Stretching zero-point energy of the methylphosphonium ion

Consider the 7 bonds of the methylphosphonium ion (SMILES C[PH3+]), leaving out all other motion: 1 is C–P (1.807 Å, a = 1.68 Å⁻¹); 2, 3 and 4 are C–H (1.101 Å, a = 1.91 Å⁻¹); 5, 6 and 7 are P–H (1.409 Å, a = 1.6 Å⁻¹). With Δrᵢ a bond's extension and aᵢ its Morse parameter, let xᵢ = aᵢΔrᵢ ∈ ℝ, pᵢ = −i∂/∂xᵢ and yᵢ = 1 − exp(−xᵢ). Wilson's kinetic matrix and B3LYP/def2-SVP force constants, rounded and without couplings under 0.4%, give symmetric matrices g and f. In cm⁻¹, H = p·gp + y·fy, with

p·gp = 5.5p₁² + 66.1(p₂² + p₃² + p₄²) + 44.2(p₅² + p₆² + p₇²) − 3(p₁p₂ + p₁p₃ + p₁p₄) − 1.1(p₁p₅ + p₁p₆ + p₁p₇) − 3.5(p₂p₃ + p₂p₄ + p₃p₄) − 0.8(p₅p₆ + p₅p₇ + p₆p₇),
y·fy = 29300y₁² + 37200(y₂² + y₃² + y₄²) + 36100(y₅² + y₆² + y₇²) + 690(y₁y₂ + y₁y₃ + y₁y₄).

Bound its lowest eigenvalue E. All claims are about this model, not about experiment.

Bounds, including any figure marked "at least", are rounded outwards (lower ones down, upper ones up); within lower bounds, ε and d·η/2 are rounded up, and the bonds' energies down. The percentages below come from the printed numbers.

Uncoupled, each bond would be a Morse oscillator with energy √(gᵢᵢfᵢᵢ) − gᵢᵢ/4, in all 400.060 + 3·1551.569 + 3·1252.129 = 8811.154. Since |2gᵢⱼpᵢpⱼ| ≤ ε(gᵢᵢpᵢ² + gⱼⱼpⱼ²) for ε = |gᵢⱼ|/√(gᵢᵢgⱼⱼ), and likewise for f, paying for the cross terms leaves the shares (0.655, 0.867, 0.867, 0.867, 0.944, 0.944, 0.944) of the gᵢᵢ and (0.967, 0.989, 0.989, 0.989, 1, 1, 1) of the fᵢᵢ. So E ≥ 318.58 + 3·1437.71 + 3·1216.86 = 8282.29, and with one quantum in bond 1 the next level is at least 8914.05.

Completing a square with any vector field F(x) gives p·gp ≥ div F − F·g⁻¹F. Take F = N(y − η) for a matrix N with diagonal d, so that div F = Σdᵢ(1 − yᵢ), and put η = f⁻¹d/2. What remains is a quadratic form, and

E ≥ tr N − d·η/2 whenever f − Nᵀg⁻¹N ⪰ 0.

For N = diag(281.9, 1490.1, 1490.1, 1490.1, 1236, 1236, 1236) that matrix has the pivots 14500, 3160, 2620, 1300, 1230, 931, 30.9, and E ≥ 8460.2 − 77.00. The choice N = √(gf) makes the matrix vanish. Its trace is half the sum of the harmonic frequencies 793.1, 2503.9, 2537.8, 2537.8, 3052.1, 3177.4, 3177.4, which before their rounding is at least 8889.762. It has d = (397.83, 1567.54, 1567.54, 1567.54, 1263.11, 1263.11, 1263.11) and η = (0.00605, 0.0210, 0.0210, 0.0210, 0.0175, 0.0175, 0.0175), whose unrounded values give d·η/2 ≤ 83.757.

From above, take the product of exp(−bᵢ(1 − mᵢ)xᵢ + bᵢyᵢ), with b = (72.99, 23.72, 23.72, 23.72, 28.58, 28.58, 28.58) and means ⟨y⟩ = m = (0.00611, 0.021, 0.021, 0.021, 0.0175, 0.0175, 0.0175). Its energy is 4363.64 (kinetic) + 4364.05 (variances) + 83.74 (m·fm). Ritz's method multiplies it by polynomials in y. Each distance below is to the best opposite bound, 8806.02489 or 8806.02557, relative to the anharmonic correction 83.757.

method | bound | distance | time
N diagonal | ≥ 8383.20 | 505% | 40 ms
N on bonds that meet (31 entries) | ≥ 8805.81 | 0.26% | 50 ms
N full (49 entries) | ≥ 8806.005 | 0.025% | 10 ms
degree 0 (1 function) | ≤ 8811.5 | 6.5% | 40 ms
degree 2 (36 functions) | ≤ 8806.125 | 0.12% | 50 ms
degree 4 (330 functions) | ≤ 8806.0264 | 0.0018% | 70 ms
degree 6 (1716 functions) | ≤ 8806.02557 | 0.00081% | 200 ms

Temple's inequality, with the variance 0.07294 at degree 6 and the next level's bound 8914.05, gives E ≥ 8806.02489. That beats the full N. So 8806.02489 ≤ E ≤ 8806.02557 for the methylphosphonium ion, and the uncoupled value is too high by at least 5.1.

Forcing some entries of N to zero, and maximizing its trace again, shows what the 5 kinds of pair with the largest |NᵢⱼNⱼᵢ| are worth; the loss is the fall in the lower bound. Couplings are relative to the geometric mean of the diagonal, and the correlation of the y's is the Ritz state's.

pairs | bonds | in g | in f | correlation | loss
(2,3) (2,4) (3,4) | C–H, C–H | −0.026 | 0 | −0.013 | 120
(1,2) (1,3) (1,4) | C–P, C–H | −0.079 | 0.010 | −0.037 | 96
(1,5) (1,6) (1,7) | C–P, P–H | −0.035 | 0 | −0.015 | 42
(5,6) (5,7) (6,7) | P–H, P–H | −0.009 | 0 | −0.005 | 34
(2,6) (3,7) (4,5) | C–H, P–H | 0 | 0 | −4×10⁻⁵ | <0.3

For other masses, recalculate the full N, and the Ritz value at degree 6 with b and m adapted to the new g. A deuteron on bond 2 makes g₂₂ = 35.61 and 8395.263 ≤ E ≤ 8395.288. A deuteron on bond 5 makes g₅₅ = 22.81 and 8455.426 ≤ E ≤ 8455.448. In this model deuterium therefore prefers bond 2 (C–H), by at least 60 cm⁻¹.

Gaps and ratios use the printed bounds unless stated. Intermediate decimals and uncertified values are each rounded from full precision. The final lower bound is from Temple's inequality.